A lower bound worked in full for HBP⁻, (4e, 4o)

The model geometry is linear, with these bond lengths in Å: B–P 1.68; B–H 1.21. H is the Coulomb Hamiltonian of 4 electrons in the 4 natural orbitals of a ¹A₁ CASSCF/cc-pVDZ solution, with 9 inner orbitals (7 a₁, 1 b₁, 1 b₂) kept full.

Orbitals (C2v labels; main atomic weights):
1 (b₁), 2 (b₂): π(B–P); P 3p 62%, B 2p 37%
3 (b₁), 4 (b₂): π*(B–P); B 2p 61%, P 3p 37%

With E_pq = Σ_σ a†_pσ a_qσ, and leaving out the constant energy of the nuclei and inner orbitals, H = Σ h_pq E_pq + ½ Σ (pq|rs)(E_pq E_rs − δ_qr E_ps). The integrals below, rounded to whole millihartrees (mEh), define this finite model, whose lower bounds say nothing about the continuum. Those not related to them by permutation symmetry are zero.
h₁₁ = −1048, h₂₂ = −1048, h₃₃ = −813, h₄₄ = −813, h₁₃ = 33, h₂₄ = 33
(11|11) = 353, (22|22) = 353, (33|33) = 363, (44|44) = 363, (11|22) = 321, (11|33) = 341, (11|44) = 315, (22|33) = 315, (22|44) = 341, (33|44) = 333
(12|12) = 16, (13|13) = 89, (14|14) = 10, (23|23) = 10, (24|24) = 89, (34|34) = 15
(11|13) = −13, (11|24) = −9, (12|14) = −2, (12|23) = −2, (12|34) = 13, (13|22) = −9, (13|24) = 70, (13|33) = 17, (13|44) = 15, (14|23) = 10, (14|34) = 1, (22|24) = −13, (23|34) = 1, (24|33) = 15, (24|44) = 17

Enclose its lowest singlet energy E by a trial state and a certificate short enough to check.

Energy bounds are rounded outwards (lower ones down, upper ones up), and floors on eigenvalues and the certificate's constant are rounded down. Gaps come from the printed energies.

The determinant Φ with occupations |2200⟩ has E₀ = 2h₁₁ + 2h₂₂ + (11|11) + (22|22) + 4(11|22) − 2(12|12) = −2234. These orthogonal functions have its spin:
E₃₁E₄₂Φ, with squared norm 4 and coupling to Φ 4(13|24) − 2(14|23) = 260
E₃₁²Φ/2, with coupling to Φ (13|13) = 89, lies −2h₁₁ + 2h₃₃ − (11|11) + (33|33) − 4(11|22) + 4(22|33) + 2(12|12) − 2(23|23) = 468 above it
E₄₂²Φ/2, with coupling to Φ (24|24) = 89
E₃₁²E₄₂²Φ/4, with coupling to Φ 0
On Φ and these, H − E₀ has the lower triangle [0; 260, 2522; 89, 254, 468; 89, 254, 0, 468; 0, 260, 89, 89, 1010]. The coefficients 1, −0.07, −0.14, −0.14, 0.04 give E ≤ −2234 − 47.4134/1.0604 ≤ −2278.71. Full CI, which is numerically exact, gives E ≤ −2281.102, so the correlation energy E₀ − E is 47.102 mEh.

On 4 electrons, H is a sum over pairs of K = (h + h′)/3 + v, where h and h′ act on the pair's two electrons and v is their repulsion. A singlet has on average 3 singlet and 3 triplet pairs. Each costs at least K's lowest eigenvalue for its spin (the D condition). The normalized pair 11 has 2×(−1048)/3 + 353 = −345.7, and 12 has (−1048 − 1048)/3 + 321 ± 16. Here are K's blocks, as rounded lower triangles, each with a floor on its eigenvalues that was proved by exact elimination.
Singlet 11, 13, 22, 24, 33, 44: [−345.7; −2.8, −190.3; 16.0, −2.8, −345.7; −2.8, 23.0, −2.8, −190.3; 89.0, 39.6, 10.0, 1.4, −179.0; 10.0, 1.4, 89.0, 39.6, 15.0, −179.0] ≥ −394.2
Singlet 12, 14, 23, 34: [−361.7; 0, −295.3; 0, 83.0, −295.3; 80.0, 27.0, 27.0, −194.0] ≥ −394.9
Triplet 12, 14, 23, 34: [−393.7; 4.0, −315.3; −4.0, −57.0, −315.3; 60.0, 25.0, −25.0, −224.0] ≥ −413.0
Triplet 13, 24: [−368.3; 3.0, −368.3] ≥ −371.4
So E ≥ −3×394.9 − 3×413.0 = −2423.7, a gap of 303% of the correlation energy.

Holes give the Q condition. The full shell has the Fock elements F₁₁ = −1048 + 353 + 2×321 − 16 + 2×341 − 89 + 2×315 − 10 = 1144, F₂₂ = −1048 + 353 + 2×321 − 16 + 2×315 − 10 + 2×341 − 89 = 1144, F₃₃ = −813 + 363 + 2×341 − 89 + 2×315 − 10 + 2×333 − 15 = 1414, F₄₄ = −813 + 363 + 2×315 − 10 + 2×341 − 89 + 2×333 − 15 = 1414, F₁₃ = 50 and F₂₄ = 50, and the energy tr(h + F) = 1394. Its 4 holes have −F for h and the same repulsion, and form 3 singlet and 3 triplet pairs.
Singlet 11, 13, 22, 24, 33, 44: [−409.7; −42.0, −422.7; 16.0, −2.8, −409.7; −2.8, 23.0, −42.0, −422.7; 89.0, 0.5, 10.0, 1.4, −579.7; 10.0, 1.4, 89.0, 0.5, 15.0, −579.7] ≥ −627.0
Singlet 12, 14, 23, 34: [−425.7; −27.7, −527.7; −27.7, 83.0, −527.7; 80.0, −0.7, −0.7, −594.7] ≥ −627.7
Triplet 12, 14, 23, 34: [−457.7; −23.7, −547.7; 23.7, −57.0, −547.7; 60.0, −2.7, 2.7, −624.7] ≥ −644.4
Triplet 13, 24: [−600.7; 3.0, −600.7] ≥ −603.7
So E ≥ 1394 − 3×627.7 − 3×644.4 = −2422.3, a gap of 300%.

Subtracting squares first does better. Let γ_pq = ⟨E_pq⟩ and Γ_pq,rs = Σ_στ ⟨a†_pσ a†_qτ a_sτ a_rσ⟩ = Γ_qp,sr = Γ_rs,pq in a real state, so that ⟨H⟩ = Σ h_pq γ_pq + ½ Σ (pr|qs) Γ_pq,rs. ‖B‖² is ⟨B†B⟩ summed over any spin components, P†_pq = a†_p↑a†_q↓ + a†_q↑a†_p↓ (one term if p = q), and σ_pq = a†_p σ a_q with Pauli's matrices.
s₁ = ‖E₁₃ + 0.55E₂₄ + 0.27E₄₂ + 0.26E₃₁‖² = 0.0676γ₁₁ + 0.0729γ₂₂ + γ₃₃ + 0.3025γ₄₄ + 1.0676Γ₁₃,₃₁ + 0.3754Γ₂₄,₄₂ + 0.52Γ₁₁,₃₃ + 0.826Γ₁₂,₃₄ + 1.2404Γ₁₄,₃₂ + 0.297Γ₂₂,₄₄
s₂ = ‖P†₁₁ + 0.87P†₂₂ + 0.2P†₃₃ + 0.18P†₄₄‖² = 1.8293 − γ₁₁ − 0.7569γ₂₂ − 0.04γ₃₃ − 0.0324γ₄₄ + 0.5Γ₁₁,₁₁ + 0.37845Γ₂₂,₂₂ + 0.02Γ₃₃,₃₃ + 0.0162Γ₄₄,₄₄ + 0.87Γ₁₁,₂₂ + 0.2Γ₁₁,₃₃ + 0.18Γ₁₁,₄₄ + 0.174Γ₂₂,₃₃ + 0.1566Γ₂₂,₄₄ + 0.036Γ₃₃,₄₄
s₃ = ‖σ₂₄ + 0.97σ₁₃ − 0.23σ₃₁ − 0.23σ₄₂‖² = 0.1587γ₁₁ + 0.1587γ₂₂ + 2.8227γ₃₃ + 3γ₄₄ − 1.9876Γ₁₃,₁₃ − 0.9938Γ₁₃,₃₁ − 2.1058Γ₂₄,₂₄ − 1.0529Γ₂₄,₄₂ + 1.3386Γ₁₁,₃₃ + 0.9062Γ₁₂,₃₄ + 1.8124Γ₁₂,₄₃ − 4.0916Γ₁₄,₂₃ − 2.0458Γ₁₄,₃₂ + 1.38Γ₂₂,₄₄
s₄ = ‖E₂₄ + 0.34E₃₃ + 0.17E₃₁ + 0.17E₄₂‖² = 0.0289γ₁₁ + 0.0289γ₂₂ + 0.1156γ₃₃ + γ₄₄ + 0.1156γ₁₃ + 0.0289Γ₁₃,₃₁ + 1.0289Γ₂₄,₄₂ + 0.1156Γ₃₃,₃₃ + 0.34Γ₁₂,₃₄ + 0.1156Γ₁₃,₃₃ + 0.0578Γ₁₄,₃₂ + 0.34Γ₂₂,₄₄ + 0.7956Γ₂₃,₄₃
s₅ = ‖E₁₂ − 0.87E₂₁ + 0.81E₃₄ − 0.72E₄₃‖² = 0.7569γ₁₁ + γ₂₂ + 0.5184γ₃₃ + 0.6561γ₄₄ + 1.7569Γ₁₂,₂₁ + 1.1745Γ₃₄,₄₃ − 1.74Γ₁₁,₂₂ − 2.8494Γ₁₃,₂₄ + 2.8728Γ₁₄,₂₃ − 1.1664Γ₃₃,₄₄
s₆ = ‖E₂₁ + 0.93E₄₃ + 0.88E₁₂ + 0.8E₃₄‖² = γ₁₁ + 0.7744γ₂₂ + 0.8649γ₃₃ + 0.64γ₄₄ + 1.7744Γ₁₂,₂₁ + 1.5049Γ₃₄,₄₃ + 1.76Γ₁₁,₂₂ + 3.2368Γ₁₃,₂₄ + 3.268Γ₁₄,₂₃ + 1.488Γ₃₃,₄₄
s₇ = ‖P†₁₁ − 0.92P†₁₃ − 0.48P†₂₄ + 0.13P†₂₂‖² = 3.1705 − 1.8464γ₁₁ − 0.2473γ₂₂ − 0.8464γ₃₃ − 0.2304γ₄₄ + 1.84γ₁₃ + 0.1248γ₂₄ + 0.5Γ₁₁,₁₁ + 0.8464Γ₁₃,₁₃ + 0.8464Γ₁₃,₃₁ + 0.00845Γ₂₂,₂₂ + 0.2304Γ₂₄,₂₄ + 0.2304Γ₂₄,₄₂ − 1.84Γ₁₁,₁₃ + 0.13Γ₁₁,₂₂ − 0.96Γ₁₁,₂₄ − 0.2392Γ₁₃,₂₂ + 0.8832Γ₁₃,₂₄ + 0.8832Γ₁₃,₄₂ − 0.1248Γ₂₂,₂₄
s₈ = ‖P†₂₂ − 0.62P†₂₄ − 0.36P†₁₁ + 0.07P†₁₃‖² = 1.9082 − 0.1345γ₁₁ − 1.3844γ₂₂ − 0.0049γ₃₃ − 0.3844γ₄₄ + 0.0504γ₁₃ + 1.24γ₂₄ + 0.0648Γ₁₁,₁₁ + 0.0049Γ₁₃,₁₃ + 0.0049Γ₁₃,₃₁ + 0.5Γ₂₂,₂₂ + 0.3844Γ₂₄,₂₄ + 0.3844Γ₂₄,₄₂ − 0.0504Γ₁₁,₁₃ − 0.36Γ₁₁,₂₂ + 0.4464Γ₁₁,₂₄ + 0.14Γ₁₃,₂₂ − 0.0868Γ₁₃,₂₄ − 0.0868Γ₁₃,₄₂ − 1.24Γ₂₂,₂₄
s₉ = ‖E₁₄ + 0.88E₂₃ − 0.11E₁₂‖² = 0.0121γ₂₂ + 0.7744γ₃₃ + γ₄₄ − 0.22γ₂₄ + 0.0121Γ₁₂,₂₁ + Γ₁₄,₄₁ + 0.7744Γ₂₃,₃₂ − 0.22Γ₁₂,₄₁ − 0.1936Γ₁₃,₂₂ + 1.76Γ₁₃,₄₂
s₁₀ = ‖P†₂₂ − 0.87P†₁₁ + 0.16P†₄₄ − 0.13P†₃₃‖² = 1.7994 − 0.7569γ₁₁ − γ₂₂ − 0.0169γ₃₃ − 0.0256γ₄₄ + 0.37845Γ₁₁,₁₁ + 0.5Γ₂₂,₂₂ + 0.00845Γ₃₃,₃₃ + 0.0128Γ₄₄,₄₄ − 0.87Γ₁₁,₂₂ + 0.1131Γ₁₁,₃₃ − 0.1392Γ₁₁,₄₄ − 0.13Γ₂₂,₃₃ + 0.16Γ₂₂,₄₄ − 0.0208Γ₃₃,₄₄

In ⟨H⟩ − 117.8s₁ − 34s₂ − 7.8s₃ − 77.2s₄ − 10s₅ − 5s₆ − 9s₇ − 8s₈ − 18.8s₉ − 5s₁₀, these coefficients change:
constant: −1.8293×34 − 3.1705×9 − 1.9082×8 − 1.7994×5 ≥ −115
γ₁₁: −1048 − 0.0676×117.8 + 34 − 0.1587×7.8 − 0.0289×77.2 − 0.7569×10 − 5 + 1.8464×9 + 0.1345×8 + 0.7569×5 ≈ −1016.52
γ₂₂: −1048 − 0.0729×117.8 + 0.7569×34 − 0.1587×7.8 − 0.0289×77.2 − 10 − 0.7744×5 + 0.2473×9 + 1.3844×8 − 0.0121×18.8 + 5 ≈ −1030.12
γ₃₃: −813 − 117.8 + 0.04×34 − 2.8227×7.8 − 0.1156×77.2 − 0.5184×10 − 0.8649×5 + 0.8464×9 + 0.0049×8 − 0.7744×18.8 + 0.0169×5 ≈ −976.71
γ₄₄: −813 − 0.3025×117.8 + 0.0324×34 − 3×7.8 − 77.2 − 0.6561×10 − 0.64×5 + 0.2304×9 + 0.3844×8 − 18.8 + 0.0256×5 ≈ −971.42
γ₁₃: 66 − 0.1156×77.2 − 1.84×9 − 0.0504×8 ≈ 40.11
γ₂₄: 66 − 0.1248×9 − 1.24×8 + 0.22×18.8 ≈ 59.09
Γ₁₁,₁₁: 176.5 − 0.5×34 − 0.5×9 − 0.0648×8 − 0.37845×5 ≈ 152.59
Γ₁₂,₂₁: 16 − 1.7569×10 − 1.7744×5 − 0.0121×18.8 ≈ −10.67
Γ₁₃,₁₃: 341 + 1.9876×7.8 − 0.8464×9 − 0.0049×8 ≈ 348.85
Γ₁₃,₃₁: 89 − 1.0676×117.8 + 0.9938×7.8 − 0.0289×77.2 − 0.8464×9 − 0.0049×8 ≈ −38.9
Γ₁₄,₄₁: 10 − 18.8 = −8.8
Γ₂₂,₂₂: 176.5 − 0.37845×34 − 0.00845×9 − 0.5×8 − 0.5×5 ≈ 157.06
Γ₂₃,₃₂: 10 − 0.7744×18.8 ≈ −4.56
Γ₂₄,₂₄: 341 + 2.1058×7.8 − 0.2304×9 − 0.3844×8 ≈ 352.28
Γ₂₄,₄₂: 89 − 0.3754×117.8 + 1.0529×7.8 − 1.0289×77.2 − 0.2304×9 − 0.3844×8 ≈ −31.59
Γ₃₃,₃₃: 181.5 − 0.02×34 − 0.1156×77.2 − 0.00845×5 ≈ 171.85
Γ₃₄,₄₃: 15 − 1.1745×10 − 1.5049×5 ≈ −4.27
Γ₄₄,₄₄: 181.5 − 0.0162×34 − 0.0128×5 ≈ 180.89
Γ₁₁,₁₃: −26 + 1.84×9 + 0.0504×8 ≈ −9.04
Γ₁₁,₂₂: 16 − 0.87×34 + 1.74×10 − 1.76×5 − 0.13×9 + 0.36×8 + 0.87×5 = 1.08
Γ₁₁,₂₄: −4 + 0.96×9 − 0.4464×8 ≈ 1.07
Γ₁₁,₃₃: 89 − 0.52×117.8 − 0.2×34 − 1.3386×7.8 − 0.1131×5 ≈ 9.94
Γ₁₁,₄₄: 10 − 0.18×34 + 0.1392×5 ≈ 4.58
Γ₁₂,₃₄: 140 − 0.826×117.8 − 0.9062×7.8 − 0.34×77.2 ≈ 9.38
Γ₁₂,₄₁: −4 + 0.22×18.8 ≈ 0.14
Γ₁₂,₄₃: 20 − 1.8124×7.8 ≈ 5.86
Γ₁₃,₂₂: −4 + 0.2392×9 − 0.14×8 + 0.1936×18.8 ≈ 0.67
Γ₁₃,₂₄: 26 + 2.8494×10 − 3.2368×5 − 0.8832×9 + 0.0868×8 ≈ 31.06
Γ₁₃,₃₃: 34 − 0.1156×77.2 ≈ 25.08
Γ₁₃,₄₂: 20 − 0.8832×9 + 0.0868×8 − 1.76×18.8 ≈ −20.34
Γ₁₄,₂₃: 26 + 4.0916×7.8 − 2.8728×10 − 3.268×5 ≈ 12.85
Γ₁₄,₃₂: 140 − 1.2404×117.8 + 2.0458×7.8 − 0.0578×77.2 ≈ 5.38
Γ₂₂,₂₄: −26 + 0.1248×9 + 1.24×8 ≈ −14.96
Γ₂₂,₃₃: 10 − 0.174×34 + 0.13×5 ≈ 4.73
Γ₂₂,₄₄: 89 − 0.297×117.8 − 0.1566×34 − 1.38×7.8 − 0.34×77.2 − 0.16×5 ≈ 10.88
Γ₂₃,₄₃: 30 − 0.7956×77.2 ≈ −31.42
Γ₃₃,₄₄: 15 − 0.036×34 + 1.1664×10 − 1.488×5 + 0.0208×5 ≈ 18.1
Sharing each, unrounded, among its equal moments gives new integrals, and a new K.
Singlet 11, 13, 22, 24, 33, 44: [−372.50; 3.06, −354.46; 1.08, 0.48, −372.63; 0.76, 5.36, 3.35, −346.49; 9.94, 27.19, 4.73, 1.41, −307.43; 4.58, 1.41, 10.88, 37.97, 18.10, −285.84] ≥ −374.30
Singlet 12, 14, 23, 34: [−371.88; 0.92, −356.45; −4.31, 9.11, −358.50; 7.62, 22.69, −4.86, −320.64] ≥ −374.34
Triplet 12, 14, 23, 34: [−350.55; 0.78, −338.85; 0.31, 3.74, −349.38; 1.76, 20.69, 6.86, −312.11] ≥ −350.67
Triplet 13, 24: [−276.66; 25.70, −283.31] ≥ −305.91
So E ≥ −115 − 3×374.34 − 3×350.67 = −2290.03, a gap of 19%, and with the short trial state −2290.03 ≤ E ≤ −2278.71.

What each square buys, with the weights optimized afresh each time:
square | E ≥ with those up to it | E ≥ with all but it
s₁ | −2339.1 | −2398.0
s₂ | −2322.8 | −2308.7
s₃ | −2313.2 | −2298.1
s₄ | −2308.5 | −2307.3
s₅ | −2302.1 | −2295.7
s₆ | −2300.6 | −2301.0
s₇ | −2296.4 | −2296.8
s₈ | −2291.2 | −2293.7
s₉ | −2290.5 | −2291.0
s₁₀ | −2289.1 | −2290.5

A semidefinite program over all squares of aa, a†a† and a†a (DQG) certifies −2282.871 (a gap of 3.8%, in 0.04 s). Adding T1 and T2′, the sums of two squares of cubic operators whose three-electron terms cancel, gives −2281.639 (a gap of 1.1%, in 0.09 s).